Zero-point energy of singlet FSiCl with the exact kinetic energy

In singlet FSiCl, let ρ₁ and ρ₂ be the vectors from the central Si to F and Cl, in units of 1.61 and 2.097 Å, and θ the angle between them. Put uᵢ = 1/|ρᵢ|, zᵢ = 1 − uᵢ and d = cos θ + 0.19. With the commonest isotopes and the centre of mass removed, in cm⁻¹,

H = −0.3423∇₁² − 0.1096∇₂² − (0.4821∇₁ + 0.3702∇₂)² + V₁ + V₂ + (0.3423u₁² + 0.1096u₂²)(57200d² + 36300d³) + W,
V₁ = 309000z₁² − 359000z₁³ + 10000000z₁⁶,
V₂ = 250000z₂² − 321000z₂³ + 10000000z₂⁶,
W = 48000z₁z₂ − 11000z₁u₁d − 8400z₂u₂d.

The potential was fitted to B3LYP/def2-TZVPP gradients near equilibrium, except for the sixth powers, which were added to keep each Vᵢ above most of its quadratic term. The rounded numbers define H. Bound the lowest of its levels E₀ ≤ E₁ ≤ … with zero angular momentum. All claims are about this model, not about experiment.

Bounds, including any figure marked "at least", are rounded outwards (lower ones down, upper ones up), and the coefficients of inequalities in the safe direction. Gaps and percentages come from the printed bounds.

Three steps lead to a solvable operator below H. The term with the sum of gradients is the central Si atom's kinetic energy, which is nonnegative and is dropped. By Sturm's theorem V₁ ≥ 253000z₁² and V₂ ≥ 201000z₂². And completing squares, 48000z₁z₂ ≥ −19100z₁² − 30200z₂², −11000z₁u₁d ≥ −8040z₁² − 11000·0.3423u₁²d² and −8400z₂u₂d ≥ −14700z₂² − 11000·0.1096u₂²d².

At zero angular momentum ψ depends only on the lengths ρᵢ and on c = cos θ, and on ρ₁ρ₂ψ each −∇ᵢ² acts as −∂²/∂ρᵢ² + uᵢ²L², with L² = −∂_c(1 − c²)∂_c. What is left therefore separates, since both bonds see the same angular operator L² + 46200d² + 36300d³. Its lowest levels λ are at least 209.79, 628.01 and 1042.31, as found in Legendre polynomials with the potential among high degrees replaced by its minimum.

Each bond is then a Kratzer problem k(−∂²/∂ρ² + λu²) + Dz², with levels D(1 − g/n²) for g = D/k and n = v + ½ + √(g + λ + ¼), v = 0, 1, …. For Si–F, k = 0.3423 and D = 253000 − 19100 − 8040 = 225860, so g ≈ 659831 and the lowest has n − √g ≈ 0.629277 and an energy of at least 349.53. For Si–Cl, k = 0.1096 and D = 201000 − 30200 − 14700 = 156100, so g ≈ 1424270 and the lowest has n − √g ≈ 0.587995 and an energy of at least 153.7. Adding the two bonds' energies at the same λ, for quanta (v₁, v₂, angular), gives E₀ ≥ 503.23 from (0, 0, 0), E₁ ≥ 691.69 from (0, 0, 1), E₂ ≥ 764.12 from (0, 1, 0) and E₃ ≥ 878.19 from (0, 0, 2) (200 ms).

That bound on E₀ is 295 under the best upper bound below, or 37% of E₀. In the best trial state below (uncertified), the central atom's kinetic energy accounts for 169 of it, the lowered stretching curves for 61 and the cross terms for 49; the other 16 is gained by relaxing the state.

Temple's inequality needs a bound on E₁ above E₀ ≈ 798.0, and 691.69 is below it. Call the separable operator H₀. The levels of H₀ + t(H − H₀) rise with t, so a lower bound at one t holds at all larger t, and for H. If at some t a level's Ritz value is under the known bound on the next, Lehmann's method bounds that level and all lower ones from below. Starting from the separable state (0, 1, 1), with 520 functions (29 s):

t | known | Ritz value of the level beneath, at this t | new bounds
0.12 | E₄ ≥ 952.46 | 940.3 | E₃ ≥ 940.3
0.3 | E₃ ≥ 940.3 | 930.7 | E₂ ≥ 930.7
0.6 | E₂ ≥ 930.7 | 918.3 | E₁ ≥ 918.3

Now take ρ₁^734.1 exp(−733ρ₁) ρ₂^1008.1 exp(−1007ρ₂) (1 − cos θ)^99(1 + cos θ)^68 times a polynomial in ρ₁, ρ₂ and cos θ. All integrals are rational multiples of its norm (4.2 s). The Ritz energy ε is an upper bound, and with E₁ ≥ 918.3 and the variance σ², Temple's lower bound is ε − σ²/(918.3 − ε), provided that the denominator is positive.

degree | functions | ε | σ² | Temple's bound | gap/E₀
0 | 1 | 818 | 16810 | 650 | 21%
2 | 10 | 800 | 2117 | 781 | 2.4%
4 | 35 | 798.1 | 189.3 | 796.4 | 0.21%
6 | 84 | 797.99 | 12.09 | 797.88 | 0.014%
8 | 165 | 797.9794 | 0.6514 | 797.9739 | 0.00069%
10 | 286 | 797.97918 | 0.03522 | 797.97887 | 3.9×10⁻⁵%

So 797.97887 ≤ E₀ ≤ 797.97918 for singlet FSiCl. The harmonic frequencies of this H are 839.34, 505.18 and 257.01, and half their sum, 800.765, is too high by at least 2.7. The best state has ⟨z₁⟩ = 0.00270, ⟨z₂⟩ = 0.00178 and ⟨d⟩ = −0.0017, uncertified.

Gaps and ratios use the printed bounds unless stated. Intermediate decimals and uncertified values are each rounded from full precision, but the half sum and the gain from relaxing use the printed ones. The final lower bound is the row of degree 10.